Contact wells on a network of wires

(a) A network has the vertices A, B, C, D, wires of lengths AB = 1, BC = 1, CD = 2 and AD = 1, and one infinite lead at B, one infinite lead at C and one infinite lead at D. A continuous ψ on it has the energy ∫ψ′² − Σgᵢψ(i)², with g = (3/2, 1/2, 1, 1/2) at the vertices. Enclose the lowest energy E₀.
(b) As in (a), with g = (2, 1/2, 1, 1/2).
(c) As in (a), with g = (3, 1/2, 1, 1/2).

Bounds are rounded outwards (lower ones down, upper ones up). Gaps and percentages come from the rounded numbers as printed.

(a) At fixed values v on the wells, the least ∫(ψ′² + κ²ψ²) is κv·Mv. A stretch of length L adds coth κL to M's diagonal at both ends and −1/sinh κL between them, and a half-line adds 1. So E₀ ≥ −κ² exactly when κM − diag g ≥ 0, and as no off-diagonal entry is positive it is enough that κ(Mv)ᵢ ≥ gᵢvᵢ for one positive v. Rational e^κ makes M rational.

κ = ln 4 gives (coth, 1/sinh) = (17/15, 8/15) for L = 1 and (257/255, 32/255) for L = 2. With v = (1, 1, 1, 1),
  (6/5) ln 4 ≥ 3/2, as (Mv)₁ = 34/15 − 8/15 − 8/15 = 6/5
  (11/5) ln 4 ≥ 1/2, as (Mv)₂ = −8/15 + 49/15 − 8/15 = 11/5
  (211/85) ln 4 ≥ 1, as (Mv)₃ = −8/15 + 267/85 − 32/255 = 211/85
  (211/85) ln 4 ≥ 1/2, as (Mv)₄ = −8/15 − 32/255 + 267/85 = 211/85
so E₀ ≥ −ln²4 > −1.922.

κ = ln(11/5) gives (coth, 1/sinh) = (73/48, 55/48) for L = 1 and (7633/7008, 3025/7008) for L = 2. With v = (15, 7, 5, 7),
  (355/12) ln(11/5) ≥ 45/2, as (Mv)₁ = 365/8 − 385/48 − 385/48 = 355/12
  (43/8) ln(11/5) ≥ 7/2, as (Mv)₂ = −275/16 + 679/24 − 275/48 = 43/8
  (8185/1168) ln(11/5) ≥ 5, as (Mv)₃ = −385/48 + 42165/2336 − 21175/7008 = 8185/1168
  (20759/3504) ln(11/5) ≥ 7/2, as (Mv)₄ = −275/16 − 15125/7008 + 59031/2336 = 20759/3504
so E₀ ≥ −ln²(11/5) > −0.622.

κ = ln 2 gives (coth, 1/sinh) = (5/3, 4/3) for L = 1 and (17/15, 8/15) for L = 2. Then v = (2, 1, 1, 1) has Mv = (4, 1/3, 29/15, 3/5), and κv·Mv = (8 + 1/3 + 29/15 + 3/5) ln 2 < 6 + 1/2 + 1 + 1/2 = Σgv². So E₀ ≤ −ln²2 < −0.480.

So −0.622 ≤ E₀ ≤ −0.480, a gap of 26% of |E₀|. Numerically (uncertified) E₀ ≈ −0.5502. On the same scale the lower bounds −1.922 and −0.622 miss it by 249% and 13%, and the upper by 13%.

(b) κ = ln 5 gives (coth, 1/sinh) = (13/12, 5/12) for L = 1 and (313/312, 25/312) for L = 2. With v = (1, 1, 1, 1),
  (4/3) ln 5 ≥ 2, as (Mv)₁ = 13/6 − 5/12 − 5/12 = 4/3
  (7/3) ln 5 ≥ 1/2, as (Mv)₂ = −5/12 + 19/6 − 5/12 = 7/3
  (101/39) ln 5 ≥ 1, as (Mv)₃ = −5/12 + 321/104 − 25/312 = 101/39
  (101/39) ln 5 ≥ 1/2, as (Mv)₄ = −5/12 − 25/312 + 321/104 = 101/39
so E₀ ≥ −ln²5 > −2.591.

κ = ln(8/3) gives (coth, 1/sinh) = (73/55, 48/55) for L = 1 and (4177/4015, 1152/4015) for L = 2. With v = (6, 2, 1, 2),
  (684/55) ln(8/3) ≥ 12, as (Mv)₁ = 876/55 − 96/55 − 96/55 = 684/55
  (6/5) ln(8/3) ≥ 1, as (Mv)₂ = −288/55 + 402/55 − 48/55 = 6/5
  (4209/4015) ln(8/3) ≥ 1, as (Mv)₃ = −96/55 + 13521/4015 − 2304/4015 = 4209/4015
  (4866/4015) ln(8/3) ≥ 1, as (Mv)₄ = −288/55 − 1152/4015 + 27042/4015 = 4866/4015
so E₀ ≥ −ln²(8/3) > −0.963.

κ = ln(5/2) gives (coth, 1/sinh) = (29/21, 20/21) for L = 1 and (641/609, 200/609) for L = 2. Then v = (3, 1, 1, 1) has Mv = (134/21, −1/21, 437/203, 151/609), and κv·Mv = (134/7 − 1/21 + 437/203 + 151/609) ln(5/2) < 18 + 1/2 + 1 + 1/2 = Σgv². So E₀ ≤ −ln²(5/2) < −0.839.

So −0.963 ≤ E₀ ≤ −0.839, a gap of 14% of |E₀|. Numerically (uncertified) E₀ ≈ −0.9131. On the same scale the lower bounds −2.591 and −0.963 miss it by 184% and 5.5%, and the upper by 8.1%.

(c) κ = ln 8 gives (coth, 1/sinh) = (65/63, 16/63) for L = 1 and (4097/4095, 128/4095) for L = 2. With v = (1, 1, 1, 1),
  (14/9) ln 8 ≥ 3, as (Mv)₁ = 130/63 − 16/63 − 16/63 = 14/9
  (23/9) ln 8 ≥ 1/2, as (Mv)₂ = −16/63 + 193/63 − 16/63 = 23/9
  (1607/585) ln 8 ≥ 1, as (Mv)₃ = −16/63 + 4139/1365 − 128/4095 = 1607/585
  (1607/585) ln 8 ≥ 1/2, as (Mv)₄ = −16/63 − 128/4095 + 4139/1365 = 1607/585
so E₀ ≥ −ln²8 > −4.33.

κ = ln(9/2) gives (coth, 1/sinh) = (85/77, 36/77) for L = 1 and (6577/6545, 648/6545) for L = 2. With v = (5, 1, 1, 1),
  (778/77) ln(9/2) ≥ 15, as (Mv)₁ = 850/77 − 36/77 − 36/77 = 778/77
  (31/77) ln(9/2) ≥ 1/2, as (Mv)₂ = −180/77 + 247/77 − 36/77 = 31/77
  (2377/935) ln(9/2) ≥ 1, as (Mv)₃ = −36/77 + 20347/6545 − 648/6545 = 2377/935
  (4399/6545) ln(9/2) ≥ 1/2, as (Mv)₄ = −180/77 − 648/6545 + 20347/6545 = 4399/6545
so E₀ ≥ −ln²(9/2) > −2.27.

κ = ln 4 gives (coth, 1/sinh) = (17/15, 8/15) for L = 1 and (257/255, 32/255) for L = 2. Then v = (4, 1, 0, 1) has Mv = (8, 17/15, −56/85, 257/255), and κv·Mv = (32 + 17/15 + 257/255) ln 4 < 48 + 1/2 + 1/2 = Σgv². So E₀ ≤ −ln²4 < −1.92.

So −2.27 ≤ E₀ ≤ −1.92, a gap of 16% of |E₀|. Numerically (uncertified) E₀ ≈ −2.135. On the same scale the lower bounds −4.33 and −2.27 miss it by 103% and 6.3%, and the upper by 10%.